Casimir bounds for a Heisenberg magnet on a graph of eight sites and 13 bonds

Site i has spin sᵢ and spin vector Sᵢ (ħ = 1). Enclose the lowest eigenvalue E₀ of
  (a) H = 3S₁·S₂ + 3S₁·S₃ + S₂·S₃ + S₂·S₄ + 4S₃·S₄ + 3S₃·S₅ + 4S₄·S₅ + 4S₄·S₆ + 3S₄·S₇ + S₅·S₇ + 4S₅·S₈ + S₆·S₇ + S₇·S₈, with all spins 1/2
  (b) H = 4S₁·S₂ + 3S₁·S₃ + S₂·S₃ + 3S₂·S₄ + 3S₃·S₄ + S₃·S₅ + 3S₄·S₅ + 3S₄·S₆ + 4S₄·S₇ + 4S₅·S₇ + 3S₅·S₈ + 4S₆·S₇ + S₇·S₈, with spin 3/2 on sites 1, 2, 3, 6, 7 and 8; 1/2 on sites 4 and 5

Bounds are rounded outwards (lower ones down, upper ones up). Percentages come from the rounded numbers as printed.

(a) Giving each term its own lowest eigenvalue, E₀ ≥ −99/4. Larger blocks can do better, and the addition of angular momenta solves some of them.

If the spins of two groups of sites add up to p ≥ q, the scalar product of their spin vectors is at least −q(p + 1). Allowing stars (a site with some of its neighbours), write H as the sum of the left sides in
  S₁·S₂ ≥ −(1/2)·(3/2) = −3/4
  S₅·S₈ ≥ −3/4
  2S₁·(S₂ + S₃) ≥ −2·(1/2)·2 = −2
  S₃·(S₁ + S₂ + S₄ + S₅) ≥ −(1/2)·3 = −3/2
  2S₄·(S₃ + S₅ + S₆ + S₇) ≥ −2·(1/2)·3 = −3
  S₄·(S₂ + S₃ + S₅ + S₆ + S₇) ≥ −(1/2)·(7/2) = −7/4
  S₅·(S₃ + S₈) ≥ −(1/2)·2 = −1
  S₅·(S₃ + S₄ + S₇ + S₈) ≥ −3/2
  S₆·(S₄ + S₇) ≥ −1
  S₈·(S₅ + S₇) ≥ −1
The shared terms add up: 1 + 2 = 3 for S₁·S₂; 1 + 1 + 1 + 1 = 4 for S₅·S₈; 2 + 1 = 3 for S₁·S₃, S₄·S₇; 1 + 2 + 1 = 4 for S₃·S₄; 1 + 1 + 1 = 3 for S₃·S₅; 2 + 1 + 1 = 4 for S₄·S₅, S₄·S₆. So E₀ ≥ −57/4 = −14.25.

Over all pairs of a group with total spin S, Σ Sᵢ·Sⱼ = [S(S+1) − Σ sᵢ(sᵢ+1)]/2. Allowing fully connected groups, write H as the sum of the left sides in
  S₅·S₈ ≥ −3/4
  2S₁·(S₂ + S₃) ≥ −2
  S₄·(S₃ + S₅ + S₆) ≥ −(1/2)·(5/2) = −5/4
  S₄·(S₃ + S₅ + S₆ + S₇) ≥ −3/2
  S₄·(S₂ + S₃ + S₅ + S₆ + S₇) ≥ −7/4
  2S₅·(S₃ + S₈) ≥ −2
  S₁·S₂ + S₁·S₃ + S₂·S₃ ≥ (3/4 − 3·(3/4))/2 = −3/4
  S₃·S₄ + S₃·S₅ + S₄·S₅ ≥ −3/4
  S₄·S₆ + S₄·S₇ + S₆·S₇ ≥ −3/4
  S₅·S₇ + S₅·S₈ + S₇·S₈ ≥ −3/4
Here 1 + 2 + 1 = 4 for S₅·S₈; 2 + 1 = 3 for S₁·S₂, S₁·S₃, S₃·S₅; 1 + 1 + 1 + 1 = 4 for S₃·S₄, S₄·S₅, S₄·S₆; 1 + 1 + 1 = 3 for S₄·S₇. So E₀ ≥ −49/4 = −12.25. Allowing bipartite blocks (two groups with every bond between them) gains nothing.

For an upper bound, take the state with
  S₃ + S₆ + S₇ (spin 3/2) and S₄ coupled to spin 1 up, with scalar product −5/4 and ⟨S₃ᶻ⟩ = ⟨S₆ᶻ⟩ = ⟨S₇ᶻ⟩ = 5/12, ⟨S₄ᶻ⟩ = −1/4
  the singlets S₁·S₂ = S₅·S₈ = −3/4
In a group of sites at its largest spin p, Sᵢ acts as sᵢ/p times the group's spin, and an inner bond gives sᵢsⱼ. The moments follow from a rule: if spins p and q are coupled to total spin S with Sᶻ = S, the first has the mean z component [S(S+1) + p(p+1) − q(q+1)]/(2S + 2). A bond between separate factors of the state gives ⟨Sᵢᶻ⟩⟨Sⱼᶻ⟩. This gives ⟨H⟩ = 3·(−3/4) + 4·(−5/12) + 4·(−5/12) + 3·(−5/12) + 4·(−3/4) + 1/4 = −115/12 ≤ −9.5833.

Hence −12.25 ≤ E₀ ≤ −9.5833, a gap of 28% of the trial energy's depth below the spectrum's mean (at 0). Numerically (uncertified) E₀ ≈ −10.3893, so the lower bound has 70% of the slack.

(b) Term by term, E₀ ≥ −309/4.

Allowing stars, write H as the sum of the left sides in
  2S₅·S₈ ≥ −2·(1/2)·(5/2) = −5/2
  S₆·S₇ ≥ −(3/2)·(5/2) = −15/4
  3S₁·(S₂ + S₃) ≥ −3·(3/2)·4 = −18
  S₂·(S₁ + S₃) ≥ −(3/2)·4 = −6
  3S₄·(S₂ + S₃ + S₅ + S₆ + S₇) ≥ −3·(1/2)·(15/2) = −45/4
  S₅·(S₃ + S₇ + S₈) ≥ −(1/2)·(11/2) = −11/4
  2S₇·(S₅ + S₆) ≥ −2·(3/2)·3 = −9
  S₇·(S₄ + S₅ + S₆ + S₈) ≥ −(3/2)·5 = −15/2
Here 2 + 1 = 3 for S₅·S₈; 1 + 2 + 1 = 4 for S₆·S₇, S₅·S₇; 3 + 1 = 4 for S₁·S₂, S₄·S₇. So E₀ ≥ −243/4 = −60.75.

Allowing fully connected groups, write H as the sum of the left sides in
  S₃·S₄ ≥ −5/4
  2S₁·(S₂ + S₃) ≥ −2·(3/2)·4 = −12
  S₂·(S₁ + S₄) ≥ −(3/2)·3 = −9/2
  S₄·(S₂ + S₃ + S₅) ≥ −(1/2)·(9/2) = −9/4
  S₄·(S₂ + S₃ + S₅ + S₇) ≥ −(1/2)·6 = −3
  S₅·(S₇ + S₈) ≥ −(1/2)·4 = −2
  S₅·(S₃ + S₄ + S₇ + S₈) ≥ −3
  S₇·(S₅ + S₆) ≥ −9/2
  S₁·S₂ + S₁·S₃ + S₂·S₃ ≥ (3/4 − 3·(15/4))/2 = −21/4
  3[S₄·S₆ + S₄·S₇ + S₆·S₇] ≥ 3(3/4 − 3/4 − 2·(15/4))/2 = −45/4
  S₅·S₇ + S₅·S₈ + S₇·S₈ ≥ (3/4 − 3/4 − 2·(15/4))/2 = −15/4
Here 1 + 1 + 1 = 3 for S₃·S₄, S₂·S₄, S₄·S₅, S₅·S₈; 2 + 1 + 1 = 4 for S₁·S₂; 2 + 1 = 3 for S₁·S₃; 1 + 3 = 4 for S₄·S₇, S₆·S₇; 1 + 1 + 1 + 1 = 4 for S₅·S₇. So E₀ ≥ −211/4 = −52.75. Allowing bipartite blocks gains nothing.

For an upper bound, take the state with
  S₁ + S₄ (spin 2) and S₂ + S₃ (spin 3) coupled to spin 1 up, with scalar product −8 and ⟨S₁ᶻ⟩ = −3/4, ⟨S₂ᶻ⟩ = ⟨S₃ᶻ⟩ = 1, ⟨S₄ᶻ⟩ = −1/4
  S₈ and S₅ coupled to spin 1 up, with scalar product −5/4 and ⟨S₅ᶻ⟩ = −1/4, ⟨S₈ᶻ⟩ = 5/4
  the singlet S₆·S₇ = −15/4
This gives ⟨H⟩ = 4·(−3) + 3·(−3) + 9/4 + 3·(−1) + 3·(−1) − 1/4 + 3·(−1/4)·(−1/4) + 3·(−5/4) + 4·(−15/4) = −697/16 = −43.5625.

Hence −52.75 ≤ E₀ ≤ −43.5625, a gap of 21% of the trial energy's depth below the spectrum's mean (at 0). Numerically E₀ ≈ −44.7765, so the lower bound has 87% of the slack.